Intensity-dependent Rabi model: can a converged truncation be trusted?

A doublet (σz = ±1, σ₊ = σ₋† = |↑⟩⟨↓|) couples to an untruncated oscillator a. In units of a's quantum,
H = a†a + 6σz + 0.55(a√(a†a) + √(a†a)a†)(σ₊ + σ₋).
Among the states that H connects to |0,↓⟩ (no quanta), the lowest level seems to settle when a few are kept. Is that plateau the sector's ground energy?

Bounds are rounded outwards (lower ones down, upper ones up).

a√(a†a)σ₊ annihilates |0,↓⟩, and √(a†a)a†σ₊ and √(a†a)a†σ₋ alternately generate |0,↓⟩, |1,↑⟩, |2,↓⟩, |3,↑⟩, |4,↓⟩, …. In this chain d(n) = ⟨n|H|n⟩ and β(n) = ⟨n−1|H|n⟩², counting sites from 0.
|2j,↓⟩: d(2j) = 2j − 6, β(2j) = 0.3025(2j)².
|2j+1,↑⟩: d(2j+1) = (2j+1) + 6 = 2j + 7, β(2j+1) = 0.3025(2j+1)².
Thus d = −6, 7, −4, 9, −2, 11, 0, 13, … and β = 0, 0.3025, 1.21, 2.7225, 4.84, 7.5625, 10.89, 14.8225, ….

Cut after sites 1, 2, 3, 4, 6 and 8, the chain gives the upper bounds −6.02322772, −6.02434290, −6.02445825, −6.02446943, −6.02447118 and −6.02447122.

Further along, a flat wave of alternating sign has about this energy:
n | (d(n) + d(n+1))/2 | β(n+1) | β(n+2) | mean d minus both √β
2 | 2.5 | 2.7225 | 4.84 | −1.35
4 | 4.5 | 7.5625 | 10.89 | −1.55
10 | 10.5 | 36.6025 | 43.56 | −2.15
20 | 20.5 | 133.4025 | 146.41 | −3.15
40 | 40.5 | 508.5025 | 533.61 | −5.15
100 | 100.5 | 3085.8025 | 3147.21 | −11.2
200 | 200.5 | 12221.3025 | 12343.21 | −21.2
400 | 400.5 | 48642.3025 | 48885.21 | −41.2

Far out, d grows as 2j and √β as 1.1j. Put the amplitudes 1, −1, … on the 20 sites from n = 2j, which have 19 links between them. The energy is (Σd − 2Σ√β)/20:
j | Σd | Σ√β ≥ | energy ≤
10 | 590 | 313.5 | −1.8
50 | 2190 | 1149.5 | −5.4
100 | 4190 | 2194.5 | −9.9
200 | 8190 | 4284.5 | −18.9
1000 | 40190 | 21004.5 | −90.9
Its leading term is (2 − 38·1.1/20)j ≈ −0.0900j, which tends to −∞. So H has no lower bound in this sector, and −6.02447122 is not a ground-state energy.

Longer cuts give −6.02447122 after site 60, −8.96 after site 100 and −18 after site 200.